Ground state of a quantum tree with four Dirichlet ends

The wires are AB, BC, BD, BE, DG, EF, EH, FI, IJ, IK, JM, KL, DO, JO of length 1; FO, KO of length 2. On each, the Hamiltonian is −d²/dx². At an end marked O, ψ = 0. At the vertices A to M, ψ is continuous and its outgoing slopes add up to zero. Bound the lowest level λ₁.

Bounds are rounded outwards (lower ones down, upper ones up), and the tabulated energies are rounded up. Gaps come from the printed bounds.

The total length is 18, and cutting AB, BC, DG, EH, JM or KL would isolate a part from O, so rearrangement onto an interval with one free end gives λ₁ ≥ π²/1296 ≥ 0.00761.

The torsion function w solves −w″ = 1. Its vertex values, named after the vertices, obey Σ(own − neighbour's)/ℓ = Σℓ/2, summed over a vertex's wires, of lengths ℓ:

2A − 2B = 1
−A + 4B − C − D − E = 2
−2B + 2C = 1
−2B + 6D − 2G = 3
−2B + 6E − 2F − 2H = 3
−2E + 5F − 2I = 4
−2D + 2G = 1
−2E + 2H = 1
−2F + 6I − 2J − 2K = 3
−2I + 6J − 2M = 3
−2I + 5K − 2L = 4
−2K + 2L = 1
−2J + 2M = 1

So (A, B, C, D, E, F, G, H, I, J, K, L, M) = (925, 872, 925, 542, 884, 684, 595, 937, 614, 413, 586, 639, 466)/106.

wire | ℓ | w, with x from the first end | maximum | ∫w | ∫w²
AB | 1 | 925/106 − x²/2 | 8.726 at A | 8.560 | 73.29
BC | 1 | 436/53 + x − x²/2 | 8.726 at C | 8.560 | 73.29
BD | 1 | 436/53 − 277x/106 − x²/2 | 8.226 at B | 6.753 | 46.41
BE | 1 | 436/53 + 65x/106 − x²/2 | 8.414 at x = 65/106 | 8.366 | 70.00
DG | 1 | 271/53 + x − x²/2 | 5.613 at G | 5.447 | 29.69
EF | 1 | 442/53 − 147x/106 − x²/2 | 8.340 at E | 7.480 | 56.24
EH | 1 | 442/53 + x − x²/2 | 8.840 at H | 8.673 | 75.24
FI | 1 | 342/53 − 17x/106 − x²/2 | 6.453 at F | 6.206 | 38.55
IJ | 1 | 307/53 − 74x/53 − x²/2 | 5.792 at I | 4.928 | 24.58
IK | 1 | 307/53 + 25x/106 − x²/2 | 5.820 at x = 25/106 | 5.744 | 33.00
JM | 1 | 413/106 + x − x²/2 | 4.396 at M | 4.230 | 17.91
KL | 1 | 293/53 + x − x²/2 | 6.028 at L | 5.862 | 34.38
DO | 1 | 271/53 − 489x/106 − x²/2 | 5.113 at D | 2.640 | 9.15
FO | 2 | 342/53 − 118x/53 − x²/2 | 6.453 at F | 7.119 | 32.33
JO | 1 | 413/106 − 180x/53 − x²/2 | 3.896 at J | 2.031 | 5.39
KO | 2 | 293/53 − 187x/106 − x²/2 | 5.528 at K | 6.195 | 24.33

For a positive function, the least value of −w″/w is a lower bound (Barta), so λ₁ ≥ 1/max w ≥ 0.1131. As a trial state, w gives λ₁ ≤ ∫w/∫w² ≈ 98.79/643.8, at most 0.1535.

A bound on λ₂ comes from the trace of the Green function. Between vertices it is the inverse R of the conductance matrix, and 106R has the lower triangle

A: 234
B: 128 128
C: 128 128 234
D: 64 64 64 85
E: 86 86 86 43 129
F: 44 44 44 22 66 88
G: 64 64 64 85 43 22 191
H: 86 86 86 43 129 66 43 235
I: 24 24 24 12 36 48 12 36 84
J: 12 12 12 6 18 24 6 18 42 74
K: 16 16 16 8 24 32 8 24 56 28 108
L: 16 16 16 8 24 32 8 24 56 28 108 214
M: 12 12 12 6 18 24 6 18 42 74 28 28 180

Setting ψ = 0 at all vertices lowers no level, and reduces Σ1/λₙ by T = Σℓ(Rᵤᵤ + Rᵤᵥ + Rᵥᵥ)/3 = (490 + 490 + 277 + 343 + 361 + 283 + 493 + 220 + 200 + 248 + 328 + 430 + 85 + 176 + 74 + 216)/318 = 2357/159. It leaves the lowest levels π²/4 and π²/4. So 1/λ₁ ≤ T + 4/π², or λ₁ ≥ 0.06566, and 1/λ₂ ≤ T + 8/π² − 1/0.1535, or λ₂ ≥ 0.109. That fails to clear 0.1535.

Grounding one more vertex (ψ = 0 there) gives a lowest level of at most λ₂. The new torsion function peaks at 5.632 for A, 5 for B, 5.632 for C, 6.253 for D, 4.477 for E, 11/2 for F, 7.576 for G, 5.491 for H, 99/14 for I, 8.095 for J, 7.907 for K, 8.276 for L and 253/30 for M. With E grounded it has A = 19/6, B = 8/3, C = 19/6, D = 7/3, F = 94/43, G = 17/6, H = 1/2, I = 149/43, J = 235/86, K = 171/43, L = 385/86, M = 139/43 and peaks at L, so Barta gives λ₂ ≥ 0.223.

With more digits, the energy of w is 98.7925/643.789 ≈ 0.153455, and its variance is 18/643.789 − 0.153455² ≈ 0.004411. Temple's bound is 0.153455 − 0.004411/(0.223 − 0.153455), so λ₁ ≥ 0.0900, no better than Barta's 0.1131. Each further step solves −v″ = w and replaces w by v. The table gives its energy and variance, and Temple's bound both with λ₂ ≥ 0.223 and with λ₂ ≥ 0.324, which an exact count of levels proves.

step | upper | variance | lower, with 0.223 | with 0.324 | smaller gap/upper | time so far
1 | 0.15346 | 0.004411 | 0.0900 | 0.1275 | 17% | <1 ms
2 | 0.14807 | 0.00021 | 0.1452 | 0.1468 | 0.86% | 3 ms
3 | 0.14721 | 3.9×10⁻⁵ | 0.14669 | 0.14698 | 0.16% | 6 ms
4 | 0.147034 | 7.84×10⁻⁶ | 0.146930 | 0.146989 | 0.031% | 9 ms